Binary alloy on the three-layer fcc(111) film, with V₁, V₁′, V₁″, V₂, ε_A and ε_B

The infinite three-layer fcc(111) film consists of the integer points (x, y, z) with x − y ≡ z mod 3 and z = 0, 2 (type A) or 1 (type B), with metric R² = x² + xy + y² + 2z². Each site has an occupation n = 0 or 1, and H = Σ V nᵢnⱼ, counting each pair once, with couplings labelled by symmetry class. A solute atom also costs ε_A on type A and ε_B on type B. A solute atom has n = 1, and a host atom n = 0.

class | R² | example | pairs per site
1 | 3 | (0,0,0) to (1,1,0), A–A | 2
1′ | 3 | (0,0,0) to (1,0,1), A–B | 2
1″ | 3 | (1,0,1) to (0,2,1), B–B | 1
2 | 6 | (0,0,0) to (0,2,1), A–B | 2

Bound the least energy per site E₀ at each concentration θ from 0 to 1/2, for (V₁, V₁′, V₁″, V₂, ε_A, ε_B) = (6, 6, 5, 3, 5, 0), (6, 4, 3, 1, 0, 4) and (3, 2, 2, 1, 1, 0).

With spatial averages θ = ⟨n⟩ and P = ⟨nᵢnⱼ⟩, the energy per site is E = 2V₁P₁ + 2V₁′P₁′ + V₁″P₁″ + 2V₂P₂ + (2/3)ε_A θ_A + (1/3)ε_B θ_B. An inequality that holds in every state of a small cluster can be averaged over all the cluster's symmetry images. That makes it a linear constraint on these moments in any configuration, periodic or not. Below, a, b, c, … are the values on a cluster's sites, in order, and brackets give the classes of their pairs. Coexisting domains of two structures attain the chord between their points (θ, E). Kanamori's method proves a chord to be E₀ by writing E minus the chord as a sum of nonnegative terms. Overall θ = (2θ_A + θ_B)/3.

For (6, 6, 5, 3, 5, 0), E = (10/3)θ_A + 12P₁ + 12P₁′ + 5P₁″ + 6P₂. A search of periodic cells suggests these structures, with moments (θ_A, θ_B, P₁, P₁′, P₁″, P₂):
I: the pure host; (0, 0, 0, 0, 0, 0); θ = 0, E = 0
II: solute atoms only where 3x + z ≡ 1 mod 9 (9-site cell); (0, 1/3, 0, 0, 0, 0); θ = 1/9, E = 0
III: solute atoms only where 3x + z ≡ 0, 8 mod 9 (9-site cell); (1/3, 0, 0, 0, 0, 0); θ = 2/9, E = 10/9
IV: solute atoms only where 3x + z ≡ 0, 1, 5 mod 9 (9-site cell); (1/3, 1/3, 0, 1/9, 0, 1/9); θ = 1/3, E = 28/9
V: solute atoms only where 3x + z ≡ 0, 2, 3, 5 mod 9 (9-site cell); (2/3, 0, 1/3, 0, 0, 0); θ = 4/9, E = 56/9
VI: host atoms only where 3x + z ≡ 0, 1, 7, 8 mod 9 (9-site cell); (2/3, 1/3, 1/3, 2/9, 0, 2/9); θ = 5/9, E = 92/9

Chord I–II is exact, as E = (10/3)θ_A + 12P₁ + 12P₁′ + 5P₁″ + 6P₂ ≥ 0.
On the regular octahedron a (0,0,0), b (1,1,0), c (−1,2,0), d (1,0,1), e (−1,1,1), f (0,2,1) [types AAABBB; ab, ac, bc in class 1; ad, ae, bd, bf, ce, cf in 1′; de, df, ef in 1″; af, be, cd in 2], the integer N = a+b+c+d+e+f has ⟨N⟩ = 3θ_A + 3θ_B and ⟨N²⟩ = 3θ_A + 3θ_B + 6P₁ + 12P₁′ + 6P₁″ + 6P₂, so (N−1)(N−2) ≥ 0 gives L₁ = 1 − 3θ_A − 3θ_B + 3P₁ + 6P₁′ + 3P₁″ + 3P₂ ≥ 0.
Chord II–III is exact, as E − (10θ − 10/9) = (10/9)L₁ + (26/3)P₁ + (16/3)P₁′ + (5/3)P₁″ + (8/3)P₂ ≥ 0.
On the tetrahedron a (0,0,0), b (1,1,0), c (−1,2,0), d (1,0,1) [types AAAB; ab, ac, bc in 1; ad, bd in 1′; cd in 2], N = a+b+c+d has ⟨N⟩ = 3θ_A + θ_B and ⟨N²⟩ = 3θ_A + θ_B + 6P₁ + 4P₁′ + 2P₂, so (N−1)(N−2) ≥ 0 gives L₂ = 1 − 3θ_A − θ_B + 3P₁ + 2P₁′ + P₂ ≥ 0.
Chord III–IV is exact, as E − (18θ − 26/9) = (14/9)L₁ + (4/3)L₂ + (10/3)P₁ + (1/3)P₁″ ≥ 0.
On (2,−1,0), (0,0,0), (1,1,0) [types AAA; all pairs in class 1], (a+b+c−1)(a+b+c−2) ≥ 0 gives L₃ = 1 − 3θ_A + 3P₁ ≥ 0.
On the sites of L₁, N = a+b+c+d+e+f has ⟨N⟩ = 3θ_A + 3θ_B and ⟨N²⟩ = 3θ_A + 3θ_B + 6P₁ + 12P₁′ + 6P₁″ + 6P₂, so (N−2)(N−3) ≥ 0 gives L₄ = 1 − 2θ_A − 2θ_B + P₁ + 2P₁′ + P₁″ + P₂ ≥ 0.
Chord IV–V is exact, as E − (28θ − 56/9) = (5/9)L₁ + L₂ + (4/3)L₃ + (10/3)L₄ ≥ 0.
On the sites of L₂, N = a+b+c+d has ⟨N⟩ = 3θ_A + θ_B and ⟨N²⟩ = 3θ_A + θ_B + 6P₁ + 4P₁′ + 2P₂, so (N−2)(N−3) ≥ 0 gives L₅ = 3 − 6θ_A − 2θ_B + 3P₁ + 2P₁′ + P₂ ≥ 0.
Chord V–VI is exact, as E − (36θ − 88/9) = (10/9)L₃ + (14/3)L₄ + (4/3)L₅ + (1/3)P₁″ ≥ 0.

The formation energies E − (115/3)θ are −115/27 (II), −200/27 (III), −29/3 (IV), −292/27 (V) and −299/27 (VI). A linear program at fixed θ also bounds E₀, starting from the range that the one-site moments leave each term alone (Fréchet's inequalities). The table gives its bound at the θ of II, III, IV and V as larger clusters are admitted, and the worst gap there, relative to the 176/81 by which V beats a random arrangement with the same θ, which has E = 680/81.

θ | 1/9 | 2/9 | 1/3 | 4/9 | gap
each term alone (Fréchet) | 0 | 5/18 | 5/6 | 25/18 | 222%
plus L on ≤ 3 sites | 0 | 5/18 | 5/6 | 43/18 | 176%
plus L on ≤ 4 sites | 0 | 5/18 | 11/6 | 79/18 | 84%
plus L on ≤ 6 sites | 0 | 10/9 | 28/9 | 56/9 | 0

For (6, 4, 3, 1, 0, 4), E = (4/3)θ_B + 12P₁ + 8P₁′ + 3P₁″ + 2P₂. The candidates are:
I: θ = 0, E = 0
III: θ = 2/9, E = 0
IV: θ = 1/3, E = 14/9
VII: solute atoms only where 4x − y ≡ 0, 2, 3, 5, 8, 10, 12 mod 15 (15-site cell); (3/5, 1/5, 4/15, 1/15, 0, 1/5); θ = 7/15, E = 22/5
VIII: solute atoms only where y + 2z ≡ 0, 1 mod 4 (12-site cell); (1/2, 1/2, 1/6, 1/6, 1/6, 1/3); θ = 1/2, E = 31/6

Chord I–III is exact, as E = (4/3)θ_B + 12P₁ + 8P₁′ + 3P₁″ + 2P₂ ≥ 0.
On the regular tetrahedron a (2,−1,0), b (0,0,0), c (1,1,0), d (1,0,1) [types AAAB; ab, ac, bc in 1; ad, bd, cd in 1′], N = a+b+c+d has ⟨N⟩ = 3θ_A + θ_B and ⟨N²⟩ = 3θ_A + θ_B + 6P₁ + 6P₁′, so (N−1)(N−2) ≥ 0 gives L₆ = 1 − 3θ_A − θ_B + 3P₁ + 3P₁′ ≥ 0.
Chord III–IV is exact, as E − (14θ − 28/9) = (2/3)L₁ + (10/9)L₃ + (4/3)L₆ + (8/3)P₁ + P₁″ ≥ 0.
On the regular tetrahedron a (0,0,0), b (0,−1,1), c (1,0,1), d (−1,1,1) [types ABBB; ab, ac, ad in 1′; bc, bd, cd in 1″], N = a+b+c+d has ⟨N⟩ = θ_A + 3θ_B and ⟨N²⟩ = θ_A + 3θ_B + 6P₁′ + 6P₁″, so (N−1)(N−2) ≥ 0 gives L₇ = 1 − θ_A − 3θ_B + 3P₁′ + 3P₁″ ≥ 0.
Chord IV–VII is exact, as E − ((64/3)θ − 50/9) = (20/9)L₃ + 2L₄ + (10/9)L₆ + (2/9)L₇ + (1/3)P₁″ ≥ 0.
On (0,0,0), (1,1,0), (1,0,1) [types AAB; ab in 1; ac, bc in 1′], (a+b+c−1)(a+b+c−2) ≥ 0 gives L₈ = 1 − 2θ_A − θ_B + P₁ + 2P₁′ ≥ 0.
Chord VII–VIII is exact, as E − (23θ − 19/3) = (8/3)L₃ + 2L₄ + (1/3)L₆ + (1/3)L₇ + L₈ ≥ 0.
The formation energies E − (79/3)θ are −158/27 (III), −65/9 (IV), −71/9 (VII) and −8 (VIII). At θ = 1/2 the linear program's bound, with Fréchet's inequalities always kept, drops from 31/6 to 4 without L₃, 29/6 without L₄, 263/51 without L₆, 5 without L₇ and 41/8 without L₈. No other single L matters there.

For (3, 2, 2, 1, 1, 0), E = (2/3)θ_A + 6P₁ + 4P₁′ + 2P₁″ + 2P₂. The candidates are:
I: θ = 0, E = 0
II: θ = 1/9, E = 0
III: θ = 2/9, E = 2/9
IV: θ = 1/3, E = 8/9
IX: solute atoms only where 3x + z ≡ 0, 1, 7, 8 mod 9 (9-site cell); (1/3, 2/3, 0, 2/9, 1/3, 2/9); θ = 4/9, E = 20/9
VI: θ = 5/9, E = 34/9

Chord I–II is exact, as E = (2/3)θ_A + 6P₁ + 4P₁′ + 2P₁″ + 2P₂ ≥ 0.
Chord II–III is exact, as E − (2θ − 2/9) = (2/9)L₁ + (16/3)P₁ + (8/3)P₁′ + (4/3)P₁″ + (4/3)P₂ ≥ 0.
Chord III–IV is exact, as E − (6θ − 10/9) = (4/9)L₁ + (2/3)L₂ + (8/3)P₁ + (2/3)P₁″ ≥ 0.
Chord IV–IX is exact, as E − (12θ − 28/9) = (10/9)L₃ + 2L₄ + (2/3)P₁ ≥ 0.
On (1,0,1), (2,1,1), (0,2,1) [types BBB; all pairs in class 1″], (a+b+c−1)(a+b+c−2) ≥ 0 gives L₉ = 1 − 3θ_B + 3P₁″ ≥ 0.
On a (0,0,0), b (1,1,0), c (−1,2,0), d (1,0,1), e (0,2,1) [types AAABB; ab, ac, bc in 1; ad, bd, be, ce in 1′; de in 1″; ae, cd in 2], N = a+b+c+d+e has ⟨N⟩ = 3θ_A + 2θ_B and ⟨N²⟩ = 3θ_A + 2θ_B + 6P₁ + 8P₁′ + 2P₁″ + 4P₂, so (N−2)(N−3) ≥ 0 gives L₁₀ = 3 − 6θ_A − 4θ_B + 3P₁ + 4P₁′ + P₁″ + 2P₂ ≥ 0.
Chord IX–VI is exact, as E − (14θ − 4) = (10/9)L₃ + (2/3)L₄ + (2/9)L₉ + (2/3)L₁₀ ≥ 0.
The formation energies E − (44/3)θ are −44/27 (II), −82/27 (III), −4 (IV), −116/27 (IX) and −118/27 (VI).

The searches whose results were kept took 0.02 s, with candidate clusters and inequalities already listed.